Delsarte–Yudin and Cohn–Woo three-point bounds for 41 particles on the sphere S³ with the exponential repulsion exp(−2.5r)

N = 41 classical particles lie on the unit sphere in ℝ⁴, and r is the chord between two. The energy E sums exp(−2.5r) over all 820 pairs, and E₀ is its minimum.

Bounds are rounded outwards (lower ones down, upper ones up). The percentages that pairs and triples leave or close come from the printed bounds, and shares of the slack are rounded so that they add up.

Write exp(−2.5r) as f(t), with t = x·y = 1 − r²/2. The zonal polynomials of S³ are P₁ = t, P₂ = (4t² − 1)/3, P₃ = 2t³ − t, P₄ = (16t⁴ − 12t² + 1)/5, P₅ = (16t⁵ − 16t³ + 3t)/3, P₆ = (64t⁶ − 80t⁴ + 24t² − 1)/7, … By the addition theorem, each structure factor S_k = 1 + (2/41) Σ_pairs P_k(t) is a sum of squares. For h = Σ c_k P_k,
E = 840.5 c₀ − 20.5 h(1) + Σ_pairs (f − h) + 20.5 Σ_(k≥1) c_k S_k,
so E₀ ≥ 840.5 c₀ − 20.5 h(1) if h ≤ f and c₁, c₂, … ≥ 0.

Where should h touch f? The uniform moments are ⟨t^j⟩ = 0, 1/4, 0, 1/8, 0, 5/64, 0, 7/128, … If S₁ to S_m vanished, a particle's 40 partners would have Σ t^j = 41⟨t^j⟩ − 1 = −1, 37/4, −1, 33/8, −1, 141/64, −1, 159/128, … up to j = m. Rule m, the Gauss or Radau quadrature for these sums, puts w partners at each root t of a polynomial. As f's derivatives are nonnegative, its Hermite interpolant there is an h ≤ f. Each has c_k ≥ 0, and proves E₀ ≥ 20.5 Σ w f. The last column is the rule's own 1 + Σ w P_(m+1)(t), which no real configuration can make negative. All entries are calculated from the unrounded t and w.
m | polynomial | t (w) | f(t) | lower bound | S_(m+1)
1 | 40t + 1 | −1/40 (40) | 0.02789 | 22.8 | −12
2 | (t + 1)(52t − 11) | −1 (7.81), 0.212 (32.19) | 0.006738, 0.04331 | 29.65 | −13
3 | 48t² + 4t − 11 | −0.522 (19.31), 0.439 (20.69) | 0.01275, 0.07076 | 35.06 | −6.2
4 | (t + 1)(66t² − 14t − 11) | −1 (2.67), −0.316 (21.37), 0.528 (15.95) | 0.006738, 0.01733, 0.08809 | 36.77 | −5.8
5 | 54t³ + 12t² − 23t − 2 | −0.734 (8.97), −0.085 (18.98), 0.596 (12.05) | 0.009510, 0.02517, 0.1058 | 37.675 | −2.4
6 | (t + 1)(336t³ − 6t² − 126t + 1) | −1 (1.05), −0.607 (11.09), 0.008 (17.09), 0.617 (10.77) | 0.006738, 0.01130, 0.02956, 0.1123 | 37.862 | −0.31
7 | 176t⁴ + 160t³ − 72t² − 60t + 1 | −0.958 (1.5), −0.586 (11.02), 0.016 (16.8), 0.619 (10.69) | 0.007100, 0.01165, 0.03000, 0.1127 | 37.8702 | 5.8
At m = 8, the rule has a root outside (−1, 1). Rule 7 has S₉ = 1.7, S₁₀ = −2.2, S₁₁ = 0.82, S₁₂ = 0.97, S₁₃ = 1.1. Imposing S_k ≥ 0 up to k = 24 gives 37.8780.

For an explicit h of degree 5, round the nodes to −0.7, −0.7, −0.1, −0.1, 0.6, 0.6 (doubled where h is tangent). Calculated unrounded and shown to 6 decimals, f's divided differences are
order 0: 0.009954, 0.009954, 0.024524, 0.024524, 0.106878, 0.106878
order 1: 0.013496, 0.024283, 0.041335, 0.117648, 0.298733
order 2: 0.017979, 0.02842, 0.109019, 0.258692
order 3: 0.017402, 0.061999, 0.21382
order 4: 0.034306, 0.116785
order 5: 0.063446
h = 0.009954 + 0.013496(t + 0.7) + 0.017979(t + 0.7)² + 0.017402(t + 0.7)²(t + 0.1) + 0.034306(t + 0.7)²(t + 0.1)² + 0.063446(t + 0.7)²(t + 0.1)²(t − 0.6)
= 0.029045 + 0.049519t + 0.048253t² + 0.06087t³ + 0.097751t⁴ + 0.063446t⁵
= 0.053327 + 0.099781 P₁ + 0.091175 P₂ + 0.062158 P₃ + 0.030547 P₄ + 0.011896 P₅.
Here f − h = (t + 0.7)²(t + 0.1)²(t − 0.6)² f⁽⁶⁾(ξ)/720 ≥ 0, h(1) = 0.34888 and E₀ ≥ 37.66.

Could real particles follow rule 7? Call its shells A, B, C, D. The polynomials ℓ_a = Σ ℓ_ak P_k that are 1 on shell a and 0 on the others are 0.0111 − 0.2412 P₁ + 0.0645 P₂ − 0.8734 P₃, 0.335 − 0.3644 P₁ + 0.8973 P₂ + 1.8506 P₃, 0.3281 − 0.3 P₁ − 1.9632 P₂ − 1.4142 P₃, 0.3258 + 0.9056 P₁ + 1.0014 P₂ + 0.437 P₃. Sums of their products would be uniform averages, so a pair in shell c, at t, would carry 41 Σ ℓ_ak ℓ_bk P_k(t)/n_k − ℓ_a(1)δ_bc − ℓ_b(1)δ_ac triangles with the other sides a and b, where n_k = 1, 4, 9, 16 counts harmonics. The table uses the unrounded t and ℓ, and takes each triangle on one of its sides.
ab on c | Gram determinant | count
AA on A | −3.515 | −0.039
AB on A | −2.256 | 0.127
AC on A | −0.807 | −0.263
AD on A | −0.083 | 0.671
BB on A | −1.263 | −0.472
BC on A | −0.243 | 1.659
BD on A | 0.05 | 9.703
CC on A | 0.081 | 15.066
CD on A | −0.321 | 0.339
DD on A | −1.418 | −0.025
BB on B | −0.432 | 0.435
BC on B | 0.325 | 4.97
BD on B | 0.355 | 4.676
CC on B | 0.656 | 6.997
CD on B | 0.262 | 4.609
DD on B | −0.557 | 0.085
CC on C | 0.999 | 5.197
CD on C | 0.617 | 4.675
DD on C | 0.247 | 2.96
DD on D | 0.325 | 4.951
The count is negative for AA on A, AC on A, BB on A and DD on A. The count is positive, although a negative determinant forbids the triangle, for AB on A, AD on A, BC on A, CD on A, BB on B and DD on B.

For three distinct particles x, y, z let u = x·y, v = x·z, p = y·z − uv and q = (1 − u²)(1 − v²). The zonal polynomials of the azimuths about x become Q₀ = 1, Q₁ = p, Q₂ = (3p² − q)/2, Q₃ = (5p³ − 3pq)/2, Q₄ = (35p⁴ − 30p²q + 3q²)/8, Q₅ = (63p⁵ − 70p³q + 15pq²)/8, … Averaged over triples, M_k[i, j] = 39⟨u^i v^j Q_k⟩ + ⟨u^(i+j) (1 − u²)^k⟩ is positive semidefinite, by the same addition theorem, and the Gram determinant requires q ≥ p². A semidefinite program adds this up to total degree D, and interval arithmetic verifies its bound.
D | moments | nearest shells t (w) with w > 0.06, uncertified | lower bound | seconds
14 | 146 | …, −0.29 (1.2), −0.06 (9.6), 0.11 (7.6), 0.61 (4.9), 0.63 (5.5) | 37.8832 | 3.2
16 | 203 | …, −0.13 (7.6), 0.08 (8.8), 0.2 (1.9), 0.62 (10.2), 0.69 (0.1) | 37.8978 | 13

The best of 1000 numerical descents has, numerically, 9 kinds of site, with t from −1 to 0.685. Its verified energy gives 37.8978 ≤ E₀ ≤ 37.9673. Random positions average 47.516, so the correlation energy (the amount that the upper bound saves) is 9.549. Pairs alone leave 0.94% of the correlation energy. Triples close 5.8% of that at D = 14 and 22.2% at D = 16, leaving 0.73%.

At D = 16 the gain over pairs (uncertified) falls to 68% without M₁, 87% without M₂, 72% without M₃ and 86% without M₄. It stays above 95% without any one of q ≥ p², M₀ and M₅. These tests don't cover the other constraints. S₁ to S₁₀ are 0, 0, 0, 0, 0, 0.032, 0.38, 5.3, 0.52, 0.24 in the relaxed optimum (where 0 means under 10⁻⁴) and 1.4×10⁻⁸, 0.00022, 0.0021, 0.0061, 0.028, 0.12, 0.77, 4.4, 0.59, 0.60 in the trial. On the trial, the certificate's slack comes from penalized triangles (51%), M₂ (13%), M₄ (7%), M₃ (7%), M₅ (7%), M₁ (6%) and smaller terms (9%). No pair's slack can exceed the gap, so interval bounds on it show that a ground state has every r ≥ 0.22.